The order of the low levels of B₃¹³⁺ (equilateral triangle, R = 1 bohr)

Two electrons move in the continuum around fixed nuclei: B(1), B(2) and B(3) form an equilateral triangle of side R, where R = 1. In atomic units Ĥ = h₁ + h₂ + 1/r₁₂, with h = −∇²/2 − 5/r_B(1) − 5/r_B(2) − 5/r_B(3). Energies omit the nuclear repulsion, 3·25/1 = 75. The point group is D3h, with B(1) at (0.58, 0, 0), B(2) at (−0.29, 0.50, 0) and B(3) at (−0.29, −0.50, 0). Levels are numbered 1¹A₁′, 2¹A₁′, … in each sector. How much of their order can be proved?

Bounds are rounded outwards (lower ones down, upper ones up). Gaps come from the printed numbers.

The states of h below −5.33 are counted by the eigenvalues above 1 of its Birman–Schwinger kernel. Expanding that in 1950 Sturmians, with a bound on the rest, shows that eigenvalue number 29 is at most 0.973, so there are only 28: 6×a₁′ + 6×e′ + 3×a₂″ + 3×e″ + a₂′. Gaussian orbitals |i⟩ approximate those, and 3×a₁′ + a₂′ + 3×e′ + e″ more allow for correlation. Bounds on their residuals prove h ≥ Σ eᵢ|i⟩⟨i| − 5.33(1 − P), where P projects on all 40. These are the main ones used below, with their radius about the centre of charge and their e:

orbital | √⟨r²⟩ | e
1a₁′ | 0.593 | −23.873
1e′ | 0.651 | −21.981
1a₂″ | 0.777 | −13.343
2a₁′ | 0.706 | −12.787
2e′ | 0.86 | −12.046
3a₁′ | 1.1 | −10.624

Without repulsion a configuration has its bare energy, the sum of its e. A state with an electron outside P is only known to lie above −23.873 − 5.33 = −29.203, a ceiling on every bound from these orbitals. Bazley's projection restores part of the repulsion: by Cauchy–Schwarz, 1/r₁₂ is at least the operator that is (Q r₁₂ Q)⁻¹ on a set Q of configurations and 0 elsewhere, so that replacement lowers every level. Here Q holds all 1600 products, and the true Ĥ in the same space gives upper bounds (29 s). Each gap is relative to the level's distance below the one-electron ion at −23.864.

level | leading configuration (uncertified) | its bare energy | lower | upper | gap
1¹A₁′ | (1a₁′)² 96% | −23.873 − 23.873 = −47.746 | −46.220 | −46.152 | 0.31%
1³E′ | 1a₁′ 1e′ over 99% | −23.873 − 21.981 = −45.854 | −44.777 | −44.748 | 0.14%
1¹E′ | 1a₁′ 1e′ 78% | −23.873 − 21.981 = −45.854 | −44.061 | −43.972 | 0.44%
1³A₂′ | (1e′)² over 99% | −21.981 − 21.981 = −43.962 | −42.933 | −42.903 | 0.16%
2¹E′ | (1e′)² 77% | −21.981 − 21.981 = −43.962 | −41.998 | −41.735 | 1.5%
2¹A₁′ | (1e′)² 95% | −21.981 − 21.981 = −43.962 | −41.637 | −41.354 | 1.6%
1³A₂″ | 1a₁′ 1a₂″ over 99% | −23.873 − 13.343 = −37.216 | −36.079 | −36.029 | 0.41%
1¹A₂″ | 1a₁′ 1a₂″ 99% | −23.873 − 13.343 = −37.216 | −35.937 | −35.832 | 0.88%
1³A₁′ | 1a₁′ 2a₁′ 99% | −23.873 − 12.787 = −36.660 | −35.377 | −35.326 | 0.44%
3¹A₁′ | 1a₁′ 2a₁′ 97% | −23.873 − 12.787 = −36.660 | −35.096 | −34.941 | 1.4%
2³E′ | 1a₁′ 2e′ 98% | −23.873 − 12.046 = −35.919 | −34.793 | −34.759 | 0.31%
3¹E′ | 1a₁′ 2e′ 94% | −23.873 − 12.046 = −35.919 | −34.690 | −34.624 | 0.61%
1³E″ | 1e′ 1a₂″ 98% | −21.981 − 13.343 = −35.324 | −34.195 | −34.146 | 0.48%
1¹E″ | 1e′ 1a₂″ 95% | −21.981 − 13.343 = −35.324 | −34.179 | −34.117 | 0.60%
2³A₁′ | 1a₁′ 3a₁′ 94% | −23.873 − 10.624 = −34.497 | −33.584 | −33.558 | 0.27%
4¹A₁′ | 1a₁′ 3a₁′ 92% | −23.873 − 10.624 = −34.497 | −33.521 | −33.482 | 0.41%
3³E′ | 1e′ 2a₁′ 98% | −21.981 − 12.787 = −34.768 | −33.512 | −33.460 | 0.54%
4¹E′ | 1e′ 2a₁′ 84% | −21.981 − 12.787 = −34.768 | −33.311 | −33.190 | 1.3%
3³A₁′ | 1e′ 2e′ 94% | −21.981 − 12.046 = −34.027 | −33.093 | −33.064 | 0.32%

The same calculation puts every other level at −32.912 or above, so exactly 5·1 + 5·2 + 5·3 + 4·6 = 54 states lie lower, counting each level's spin and spatial degeneracy. The proved order is 1¹A₁′ < 1³E′ < 1¹E′ < 1³A₂′ < 2¹E′ < 2¹A₁′ < 1³A₂″ < 1¹A₂″ < 1³A₁′ < 3¹A₁′ < 2³E′ < 3¹E′ < {1³E″, 1¹E″} < 2³A₁′ < {4¹A₁′, 3³E′} < 4¹E′ < 3³A₁′, with overlapping enclosures in braces. Repulsion puts 4¹A₁′ below 4¹E′, although 1a₁′ 3a₁′ starts 0.271 above 1e′ 2a₁′.

Separate Temple–Lehmann bounds with correlated Gaussians narrow 1¹A₁′ to [−46.155020, −46.154850], 1³E′ to [−44.7496654, −44.7496355], 1¹E′ to [−43.97610, −43.975992] and 2¹E′ to [−41.74844, −41.74824].

Where one configuration makes up at least half of both a triplet and a singlet of the same symmetry, the best of these enclosures test Hund's rule. The means are those of the pure configuration in each spin:

configuration | levels | ⟨r₁₂⟩ | ⟨1/r₁₂⟩ | singlet − triplet | lower level
1a₁′ 1e′ | 1³E′, 1¹E′ | 0.995, 0.615 | 1.09, 2.42 | [0.7735355, 0.7736734] | triplet
1a₁′ 1a₂″ | 1³A₂″, 1¹A₂″ | 0.959, 0.872 | 1.20, 1.44 | [0.092, 0.247] | triplet
1a₁′ 2a₁′ | 1³A₁′, 3¹A₁′ | 0.863, 0.816 | 1.35, 1.78 | [0.230, 0.436] | triplet
1a₁′ 2e′ | 2³E′, 3¹E′ | 0.984, 0.949 | 1.20, 1.41 | [0.069, 0.169] | triplet
1e′ 1a₂″ | 1³E″, 1¹E″ | 0.958, 0.948 | 1.21, 1.30 | [−0.033, 0.078] | undecided
1a₁′ 3a₁′ | 2³A₁′, 4¹A₁′ | 1.19, 1.17 | 0.972, 1.09 | [0.037, 0.102] | triplet
1e′ 2a₁′ | 3³E′, 4¹E′ | 0.925, 0.830 | 1.32, 1.68 | [0.149, 0.322] | triplet